Stability against breakup of charges (−2, +2, +2, −1) of masses (3, 1.5, 1.5, 1)

Four point charges move in continuous three-dimensional space, with H = Σ pᵢ²/2mᵢ + Σᵢ<ⱼ qᵢqⱼ/rᵢⱼ and ħ = 1. Particles 1 to 4 have charges −2, +2, +2, −1 and masses 3, 1.5, 1.5, 1. E is the bottom of the spectrum, at zero total momentum, with identical particles symmetric in space. Labels such as 12 name groups of particles. Is there a bound state, and by how much?

All bounds are rounded outwards (lower ones down, upper ones up), with T and the required −V rounded up. Percentages come from the printed numbers and, except the first trial function's, are rounded down.

By the HVZ theorem the continuum starts at the lowest breakup into two fragments. A trial energy proves binding only against lower bounds on those. A fragment with no attraction counts as 0, and a pair with attraction −g/r and ν = 1/mᵢ + 1/mⱼ has −g²/(2ν). Triples are bounded below by a verified local energy (Barta) or by their pairs. Upper bounds come from Gaussians or from their own breakups. Rounded outwards:
12, 13: g = 4, ν = 1, energy −8
24, 34: g = 2, ν = 5/3, energy −1.2
123: [−8.4085, −8.3608], at least 4.5% below its pair 12
124, 134: [−8.0122, −8.0000], not shown to be below its pair 12
234: [−1.2023, −1.2000], not shown to be below its pair 24

The breakups, up to symmetry, are:
fragments | their charges | energy
12 + 34 | 0, +1 | −9.2
123 + 4 | +2, −1 | [−8.4085, −8.3608]
124 + 3 | −1, +2 | [−8.0122, −8.0000]
234 + 1 | +3, −2 | [−1.2023, −1.2000]
14 + 23 | −3, +4 | 0
The lowest is 12 + 34.

A first trial function is exp(−Σ aᵢⱼrᵢⱼ²), with a₁₂ = a₁₃ = 1.9, a₂₄ = a₃₄ = 0.20 and the rest zero. Its kinetic energy is (3/2)Σaν ≈ (3/2)(2 × 1.9 × 1 + 2 × 0.20 × 5/3) ≈ 6.70. Each ⟨1/r⟩ is √(8/(πΩ)), where Ω is the pair's resistance in a network of conductances aᵢⱼ: Ω₁₂ = Ω₁₃ = 0.5013, Ω₁₄ = 2.763, Ω₂₃ = 0.9524, Ω₂₄ = Ω₃₄ = 2.738. The potential energy is −8 × 2.254 + 2 × 0.9600 + 4 × 1.635 − 4 × 0.9644 ≈ −13.43. The total, about −6.73, is 27% short of −9.2000.

Sums of such Gaussians, symmetrized and with every aᵢⱼ locally optimized as a random search adds terms, under a growing cap on their widths, give in ball arithmetic the upper bounds U. Margins are relative, and rounded down.
Gaussians | U | margin below −9.2000 | seconds
1 | −8.10 | −12.0% | 0.03
3 | −9.15 | −0.544% | 0.1
8 | −9.53 | 3.58% | 0.3
20 | −9.6339 | 4.71% | 1.2
60 | −9.6552 | 4.94% | 3.9
200 | −9.6568 | 4.96% | 17

U first passes −9.2000 with eight Gaussians. The system is bound, by at least 0.456. A separate splitting of H into triples gives E ≥ −10.431, so the binding energy is at most 1.24.

In the last trial state (⟨1/r⟩ is rounded so as to raise the energy, and ⟨r⟩ is uncertified):
pairs | qᵢqⱼ | ⟨1/r⟩ | ⟨r⟩ | ⟨r⟩ of the pair alone
12, 13 | −4 | 2.7645 | 0.655 | 0.375
14 | +2 | 1.0040 | 1.33 | –
23 | +4 | 1.3033 | 1.02 | –
24, 34 | −2 | 1.1045 | 1.29 | 1.25
Its potential energy is thus V ≤ −19.312, and its kinetic energy is found to be T ≤ 8.5230/m₁ + 4.5105/m₂ + 4.5105/m₃ + 0.80199/m₄. For other masses the same state, best dilated, gives E ≤ −V²/(4T). That proves binding if it's below each breakup whose fragments don't have opposite charges, since a 1/r tail binds any that do. For example:
change | T | E ≤ | those breakups ≥ | verdict
m₁ × 0.8 | 10.368 | −8.992 | −8.585 (12 + 34) | bound
m₁ × 1.25 | 9.0888 | −10.258 | −9.772 (12 + 34) | bound
m₂ × 0.8 | 10.409 | −8.957 | −9.091 (13 + 24) | undecided
m₂ × 1.25 | 9.0556 | −10.296 | −10.431 (12 + 34) | undecided
m₄ × 0.8 | 9.8575 | −9.458 | −9.044 (12 + 34) | bound
m₄ × 1.25 | 9.4966 | −9.818 | −9.364 (12 + 34) | bound
m₂ and m₃ × 0.8 | 11.161 | −8.353 | −7.949 (12 + 34) | bound
m₂ and m₃ × 1.25 | 8.4542 | −11.028 | −10.536 (12 + 34) | bound
At the original masses it's enough that −V ≥ 18.852 > √(4 × 9.6570 × 9.2000). The repulsions add up to at most 7.222 and can only raise thresholds, so they could all be 6.3% stronger.

Suppose that only one level of the trial state's symmetry lay below ρ = −9.2000, which isn't proved. With the state's variance of 1.93 and ρ − U ≥ 0.456, Temple's inequality would give E ≥ −9.656879 − 1.93/0.456 ≥ −13.89, no better than −10.431. A further calculation, which weights the residual by the inverse kinetic energy (Lehmann and Goerisch), would give −9.65931. Without the hypothesis, this shows only that some level lies between that value and ρ.